Lehmann's bounds on three ¹A′ levels of LiH₂³⁺ (triangle with sides R and 3R/2 at 90°, R = 1.25 bohr)

Two electrons move in the continuum around fixed nuclei: H(1) is a distance R from Li and H(2) is 3R/2 from it, at an angle of 90°, where R = 1.25. In atomic units Ĥ = h₁ + h₂ + 1/r₁₂, with h = −∇²/2 − 1/r_H(1) − 3/r_Li − 1/r_H(2). Energies omit the nuclear repulsion, 3/1.25 + 3/1.875 + 1/2.253 ≈ 4.444. The point group is Cs, with H(1) at (1.07, 0, 0), Li at (−0.10, −0.44, 0) and H(2) at (−0.76, 1.32, 0). In the sector ¹A′ (totally symmetric), the levels are E₀ ≤ E₁ ≤ …, with each multiplet counted once. Enclose the lowest few together.

Energy bounds are rounded outwards (lower ones and ρ down, upper ones up), and certified gaps are rounded up. Heights above E₀ and their percentages come from the printed bounds.

The states of h below −0.58 are counted by the eigenvalues above 1 of its Birman–Schwinger kernel. Expanding that in 1950 Sturmians, with a bound on the rest, shows that eigenvalue number 31 is at most 0.962, so there are only 30: 20×a′ + 10×a″. Gaussian orbitals |i⟩ approximate those, and 11×a′ + 4×a″ more allow for correlation. Bounds on their residuals prove h ≥ Σ eᵢ|i⟩⟨i| − 0.58(1 − P), where P projects on all 45. These are the main ones used below, with their radius about the centre of charge, their mean inverse distance from each kind of centre (which shows where they sit) and their e:

orbital | √⟨r²⟩ | ⟨1/r_H(1)⟩ | ⟨1/r_Li⟩ | ⟨1/r_H(2)⟩ | e
1a′ | 0.715 | 0.83 | 2.98 | 0.54 | −5.849
2a′ | 1.37 | 1.29 | 0.95 | 0.59 | −2.757
3a′ | 1.52 | 0.70 | 0.77 | 0.99 | −2.542
4a′ | 2.0 | 0.53 | 0.85 | 0.41 | −1.986
5a′ | 2.1 | 0.52 | 0.64 | 0.80 | −1.559
6a′ | 2.4 | 0.55 | 0.49 | 0.53 | −1.391
7a′ | 2.5 | 0.55 | 0.54 | 0.42 | −1.306

Without repulsion a configuration has its bare energy, the sum of its e. A state with an electron outside P is only known to lie above −5.849 − 0.58 = −6.429, a ceiling on every bound from these orbitals. Bazley's projection restores part of the repulsion: by Cauchy–Schwarz, 1/r₁₂ is at least the operator that is (Q r₁₂ Q)⁻¹ on a set Q of configurations and 0 elsewhere, so that replacement lowers every level.

Alone in Q, a configuration is lifted by 1/⟨r₁₂⟩, which is less than its true ⟨1/r₁₂⟩, while the others stay at their bare energies. The lowest few are:

sector | configuration | bare | ⟨r₁₂⟩ | bare + 1/⟨r₁₂⟩ | ⟨1/r₁₂⟩
¹A′ | (1a′)² | −5.849 − 5.849 = −11.698 | 0.7333 | −10.33 | 1.86
¹A′ | 1a′ 2a′ | −5.849 − 2.757 = −8.606 | 1.440 | −7.91 | 0.949
¹A′ | 1a′ 3a′ | −5.849 − 2.542 = −8.391 | 1.586 | −7.76 | 0.807
¹A′ | 1a′ 4a′ | −5.849 − 1.986 = −7.835 | 1.692 | −7.24 | 0.822
¹A′ | 1a′ 5a′ | −5.849 − 1.559 = −7.408 | 2.079 | −6.93 | 0.643
¹A′ | 1a′ 6a′ | −5.849 − 1.391 = −7.240 | 2.465 | −6.83 | 0.497
¹A′ | 1a′ 7a′ | −5.849 − 1.306 = −7.155 | 2.436 | −6.74 | 0.536

That projection supplies a ρ ≤ Eₙ. Take the lowest n Ritz functions ψ of K correlated Gaussians, with upper bounds λ and residuals r = (Ĥ − λ)ψ. If their matrix of (Ĥ − x)(Ĥ − ρ) has k negative eigenvalues, then at least k levels lie between x and ρ, so Eₙ₋ₖ > x. That is Lehmann's bound. Even with half its kinetic energy, h is certified to stay above −11. So with T the electrons' kinetic energy and any s > 0, Ĥ + c ≥ (T + s)/2 for c = 22 + s/2. Dividing the product by Ĥ + c gives a weighted bound, in which (ρ + c)μ takes the place of ‖r‖² when x is near λ, for a certified μ ≥ 2⟨r|(T + s)⁻¹|r⟩. For comparison, "one by one" estimates the gap from applying that to single functions from the top down, each taking as its ρ the better of the result for the level above and Bazley's bound on it.

¹A′ has 31·32/2 (a′⊗a′) + 14·15/2 (a″⊗a″) = 601 configurations. With Q made from the lowest orbitals:

orbitals | size of Q | E₀ ≥ | E₁ ≥ | E₂ ≥ | E₃ ≥
1 | 1 | −10.335 | −8.606 | −8.391 | −7.835
2 | 3 | −10.307 | −8.391 | −7.882 | −7.835
3 | 6 | −10.304 | −7.888 | −7.835 | −7.743
4 | 7 | −10.302 | −7.887 | −7.835 | −7.743
6 | 16 | −10.275 | −7.882 | −7.735 | −7.240
9 | 31 | −10.271 | −7.866 | −7.732 | −7.213
13 | 55 | −10.265 | −7.857 | −7.716 | −7.210
30 | 265 | −10.252 | −7.848 | −7.709 | −7.187
37 | 403 | −10.226 | −7.832 | −7.694 | −7.171
45 | 601 | −10.098 | −7.786 | −7.669 | −7.135

Take n = 3, ρ = −7.135, s = 5 and c = 24.5. In brackets is each Ritz value's gap to its weighted lower bound, with both rounded outwards:

K | λ₀ | λ₁ | λ₂ | seconds
12 | −9.927 (1.535) | −7.668 (3.214) | −7.567 (3.061) | 0.7
24 | −9.975 (0.153) | −7.727 (1.451) | −7.618 (1.274) | 1.5
48 | −9.983 (0.040) | −7.747 (0.274) | −7.642 (0.316) | 3.6
96 | −9.9862 (0.0053) | −7.751 (0.050) | −7.646 (0.060) | 10
192 | −9.98657 (0.00085) | −7.7524 (0.0068) | −7.6475 (0.0087) | 34
384 | −9.986617 (0.000098) | −7.75254 (0.00095) | −7.6476 (0.0013) | 130

At K = 384, the certified gaps compare with the estimates from the matrix's diagonal alone:

level | ‖r‖²/(ρ − λ) | unweighted gap | μ(ρ + c)/(ρ − λ) | weighted gap | one by one
E₀ | 0.706/2.851617 ≈ 0.25 | 0.26 | 1.59×10⁻⁵·17.365/2.851617 ≈ 9.7×10⁻⁵ | 0.000098 | 0.00012
E₁ | 0.513/0.61754 ≈ 0.83 | 0.87 | 3.33×10⁻⁵·17.365/0.61754 ≈ 0.00094 | 0.00095 | 0.0054
E₂ | 0.473/0.5126 ≈ 0.92 | 0.89 | 3.48×10⁻⁵·17.365/0.5126 ≈ 0.0012 | 0.0013 | 0.0012

level | leading configurations (uncertified) | best enclosure | height above E₀
E₀ | (1a′)² 96% | [−9.986715, −9.986617] | —
E₁ | 1a′ 2a′ 73%, 1a′ 3a′ 19% | [−7.75349, −7.75254] | [2.233127, 2.234175] (±0.023%)
E₂ | 1a′ 3a′ 74%, 1a′ 2a′ 20% | [−7.6489, −7.6476] | [2.337717, 2.339115] (±0.030%)